Extinction rate of an epidemic with temporary immunity

Each site of an infinite chain is empty (0) or holds a particle (infected, I, or recovered and immune, R). Strings of adjacent sites change as follows:
I → R at rate 1
R → 0 at rate 1
I0 → II and 0I → II at rate 0.5 each
I0 → 0I and 0I → I0 at rate 1.5 each
Bound the gap α above the empty state: the supremum of the rates at which the mean particle number decays exponentially from every finite start.

Bounds are rounded outwards (lower ones down, upper ones up). The percentage width comes from the printed bounds.

Let [w] count the occurrences of a pattern w, with * for any site, and let a prime denote the expected rate of change. Empty sites can be eliminated, as in [I0] = [I] − [II] − [IR]. Then
[I]′ = −[II] − 0.5[IR] − 0.5[RI]
[R]′ = [I] − [R]
[II]′ = [I] − 6[II] − 0.5[IR] − 0.5[RI] + 4[I*I] − [III] + 1.5[IIR] − 4[IRI] + 1.5[RII]
[IR]′ = [II] − 3.5[IR] + 2[I*R] − 0.5[IIR] − 2[IRR] + 1.5[RIR]
[RI]′ = [II] − 3.5[RI] + 2[R*I] − 0.5[RII] + 1.5[RIR] − 2[RRI]

Lower bounds. These equations need not close. It is enough to find a combination F, at least a multiple of the particle number, with F′ ≤ −γF in every finite configuration; then α ≥ γ.
- F = 100[I] + [R] has F′ = [I] − [R] − 100[II] − 50[IR] − 50[RI]. On the configurations I, R, II, IR, RI, RR, −F′/F is −0.01, 1.00, 0.49, 0.50, 0.50, 1.00. In general −F′ + 0.01F = 1.01[R] + 100[II] + 50[IR] + 50[RI] ≥ 0, which does not show decay.
- F = 50[I] + [R] − 11[II] − 6[IR] − 6[RI] = 38[I] + [R] + 6[0I] + 6[I0] + [II] has F′ = −10[I] − [R] + 4[II] + 1.5[IR] + 1.5[RI] − 44[I*I] − 12[I*R] + 11[III] − 13.5[IIR] + 44[IRI] + 12[IRR] − 12[R*I] − 13.5[RII] − 18[RIR] + 12[RRI]. On the configurations I, R, II, IR, RI, RR, −F′/F is 0.20, 1.00, 0.18, 0.21, 0.21, 1.00. In general −F′ − 0.17F = 0.83[R] + 0.87[II] + 1.02[IR] + 1.02[RI] + 1.5[0I0] + 44[I0I] + 12[I0R] + 31.5[III] + 24[IIR] + 12[R0I] + 24[RII] + 16.5[RIR] ≥ 0, so α ≥ 0.17.

Upper bounds. Ending the process once its particles span more than 2 sites only speeds the decay. The shapes I, R, II, IR, RI, RR then have the generator G = [[−2,1,1,0,0,0], [0,−1,0,0,0,0], [0,0,−6,1,1,0], [1,0,0,−4,0,1], [1,0,0,0,−4,1], [0,2,0,0,0,−2]]. The vector f = (4, 3, 1, 3, 3, 6) has −Gf = (4, 3, 0, 2, 2, 6) ≤ 1.00f, so α ≤ 1.00. Widths 1, 2, 3, 5, 7 with f optimized give 1.00, 1.00, 1.00, 0.873, 0.660 (the last in 1 s).

An F with F′ ≥ −γF likewise gives α ≤ γ. Linear programs over the patterns up to each length, verified in integers, give:
length | α ≥ | α ≤ | seconds
1 | fails (≈ −0.0010) | 1.00 | 0.2
2 | 0.212 | 0.897 | 0.2
3 | 0.345 | 0.767 | 0.3
4 | 0.408 | 0.662 | 0.6
5 | 0.433 | 0.592 | 5

So 0.433 ≤ α ≤ 0.592, a width of 27% of the upper bound. Of the lengths tried, 2 is the first to prove exponential extinction.